Chiral 3-state clock chain, with J₁, J₂, J₃, D₁ and D₃

An infinite chain has angles φ that are multiples of 120°. The energy is the sum over i of w = J₁·2cos(φᵢ − φᵢ₋₁) + J₂·2cos(φᵢ − φᵢ₋₂) + J₃·2cos(φᵢ − φᵢ₋₃) + D₁·2cos(φᵢ − φᵢ₋₁ − 120°) + D₃·2cos(φᵢ − φᵢ₋₃ − 120°). Bound the least energy per site, E₀, over all sequences, for (J₁, J₂, J₃, D₁, D₃) = (−1, 2, −1, 2, −1), (1, −4, 5, 3, 4) and (1, 1, 2, 1, 2).

Only the turns φᵢ − φᵢ₋₁ matter. Write each as a digit, in units of 120°. A sequence is a walk v → v′ on 9 states, the last two symbols, and w(x) is the cost of appending x. For any function u, u(v′) − u(v) telescopes, so E₀ ≥ min [w + u(v′) − u(v)] over all steps. Any cycle's mean cost is an upper bound, and the best u reaches the minimum mean cycle.

For (−1, 2, −1, 2, −1), no step is cheaper than appending 0 to 01, so E₀ ≥ −2 − 2 + 1 − 2 − 2 = −7. Howard's policy iteration chooses one step p from each state, at first the cheapest. It keeps the best cycle, reroutes the states that miss it, and solves u(v) = w − (cycle mean) + u(v′) along p. The next round takes the steps of least w + u(v′). The table gives each round's p, after rerouting, and its u.

v | w(0) | w(1) | w(2) | p₁ | u₁ | p₂ | u₂ | p₃ | u₃
00 | −1 | 2 | −1 | 1 | 3 | 1 | 6 | 2 | 4
01 | −7 | 5 | 2 | 0 | −3 | 0 | −1 | 0 | −1
02 | −4 | 8 | −4 | 0 | 0 | 2 | 0 | 2 | 0
10 | −1 | 5 | −4 | 2 | 0 | 2 | 1 | 2 | 1
11 | −4 | 2 | 2 | 0 | 0 | 0 | 2 | 0 | 2
12 | −7 | 8 | −1 | 0 | −3 | 0 | −1 | 0 | −1
20 | 2 | 2 | −4 | 2 | 0 | 2 | 1 | 2 | 1
21 | −7 | 2 | 5 | 0 | −3 | 0 | −1 | 0 | −1
22 | −7 | 11 | −4 | 0 | −3 | 0 | −1 | 0 | −1

Gaps are relative to the full range of the energy per site, from the minimum to the maximum mean cycle, 23/2.
Round 1: repeating (02) gives E₀ ≤ −4. The worst step, 02 → 22, gives E₀ ≥ −4 − 3 = −7, a gap of 26%.
Round 2: repeating (202) gives E₀ ≤ −5. The worst step, 00 → 02, gives E₀ ≥ −1 − 6 = −7, a gap of 17%.
Round 3: repeating (202) gives E₀ ≤ −5. Take u = u₃. Then no excess Δ = w + u(v′) − u(v) + 5 is negative:

v | u | Δ(0) | Δ(1) | Δ(2)
00 | 4 | 4 | 2 | 0
01 | −1 | 0 | 13 | 7
02 | 0 | 2 | 12 | 0
10 | 1 | 7 | 8 | 0
11 | 2 | 0 | 7 | 4
12 | −1 | 0 | 13 | 4
20 | 1 | 10 | 5 | 0
21 | −1 | 0 | 10 | 10
22 | −1 | 0 | 16 | 1

Δ vanishes along 22 → 20 → 02 → 22, which repeats (022), so E₀ = 2D₃ − J₂ − J₃ − D₁ = −5. No other cycle ties. A cheapest fault, …(022) 2 (022)…, pays 1 on 22 → 22. Now vary D₁ alone. As E₀ is concave, certificates at the crossings and limits (not shown) prove the whole table.

a ground state | E₀ | range
(1) | 2D₁ − 2 | D₁ ≤ −1/2
(01022) | (−16 − 2D₁)/5 | −1/2 ≤ D₁ ≤ 1/3
(022) | −3 − D₁ | D₁ ≥ 1/3

For (1, −4, 5, 3, 4), no step is cheaper than appending 2 to 21, so E₀ ≥ −1 − 8 − 5 − 3 − 4 = −21.

v | w(0) | w(1) | w(2) | p₁ | u₁ | p₂ | u₂
00 | −3 | 12 | −9 | 2 | 15 | 2 | 15
01 | 6 | 0 | −6 | 2 | 8 | 2 | 8
02 | −6 | 3 | 3 | 1 | 10 | 1 | 10
10 | −6 | 0 | 6 | 0 | 23 | 1 | 22
11 | −6 | 15 | −9 | 2 | 5 | 2 | 5
12 | 9 | 0 | −9 | 2 | 0 | 2 | 0
20 | −18 | 15 | 3 | 0 | 11 | 0 | 11
21 | 9 | 12 | −21 | 2 | −7 | 2 | −7
22 | 6 | −12 | 6 | 1 | −5 | 1 | −5

Gaps are relative to the full range, 29.
Round 1: repeating (212) gives E₀ ≤ −14. The worst step, 10 → 01, gives E₀ ≥ 8 − 23 = −15, a gap of 3.4%.
Round 2: repeating (212) gives E₀ ≤ −14. Take u = u₂. Then no excess Δ = w + u(v′) − u(v) + 14 is negative:

v | u | Δ(0) | Δ(1) | Δ(2)
00 | 15 | 11 | 19 | 0
01 | 8 | 34 | 11 | 0
02 | 10 | 9 | 0 | 2
10 | 22 | 1 | 0 | 8
11 | 5 | 25 | 29 | 0
12 | 0 | 34 | 7 | 0
20 | 11 | 0 | 26 | 16
21 | −7 | 52 | 38 | 0
22 | −5 | 36 | 0 | 20

Δ vanishes along 22 → 21 → 12 → 22, which repeats (122), so E₀ = J₂ − J₁ − J₃ − D₃ = −14. No other cycle ties. A cheapest fault, …(122) 12122 (122)…, pays 7 on 12 → 21. Now vary D₁ alone.

a ground state | E₀ | range
(1) | 9 + 2D₁ | D₁ ≤ −14
(12) | (D₁ − 24)/2 | −14 ≤ D₁ ≤ −4
(122) | −14 | −4 ≤ D₁ ≤ 6
(002) | −8 − D₁ | D₁ ≥ 6

For (1, 1, 2, 1, 2), no step is cheaper than appending 2 to 00, so E₀ ≥ −1 − 1 − 2 − 1 − 2 = −7.

v | w(0) | w(1) | w(2) | p₁ | u₁ | p₂ | u₂ | p₃ | u₃
00 | 5 | 2 | −7 | 2 | 0 | 2 | 0 | 2 | 0
01 | 2 | −4 | 2 | 1 | 6 | 1 | 6 | 1 | 6
02 | −4 | 5 | −1 | 0 | 3 | 0 | 3 | 0 | 3
10 | 5 | −4 | −1 | 2 | 6 | 2 | 6 | 2 | 6
11 | −4 | 2 | 2 | 0 | 6 | 0 | 6 | 0 | 6
12 | 2 | 5 | −7 | 0 | 9 | 0 | 9 | 2 | 6
20 | −1 | 2 | −1 | 0 | 3 | 0 | 3 | 0 | 3
21 | 2 | 2 | −4 | 2 | 9 | 2 | 9 | 2 | 6
22 | 2 | −1 | −1 | 1 | 12 | 0 | 9 | 0 | 9

Gaps are relative to the full range, 9.
Round 1: repeating (200) gives E₀ ≤ −4. The worst step, 22 → 20, gives E₀ ≥ 2 + 3 − 12 = −7, a gap of 33%.
Round 2: repeating (200) gives E₀ ≤ −4. The worst step, 12 → 22, gives E₀ ≥ −7 + 9 − 9 = −7, a gap of 33%.
Round 3: repeating (200) gives E₀ ≤ −4. Take u = u₃. Then no excess Δ = w + u(v′) − u(v) + 4 is negative:

v | u | Δ(0) | Δ(1) | Δ(2)
00 | 0 | 9 | 12 | 0
01 | 6 | 6 | 0 | 6
02 | 3 | 0 | 12 | 9
10 | 6 | 3 | 0 | 0
11 | 6 | 0 | 6 | 6
12 | 6 | 3 | 9 | 0
20 | 3 | 0 | 9 | 3
21 | 6 | 6 | 6 | 0
22 | 9 | 0 | 0 | 3

Δ vanishes along 02 → 20 → 00 → 02, which repeats (002), so E₀ = J₁ − J₃ − D₁ − D₃ = −4. The only other such cycles, (011) and (122), share no state with it or each other, so there is no residual entropy. Now vary D₁ alone.

a ground state | E₀ | range
(1) | 2D₁ | D₁ ≤ −5
(011) | D₁ − 5 | −5 ≤ D₁ ≤ 1
(002) | −3 − D₁ | D₁ ≥ 1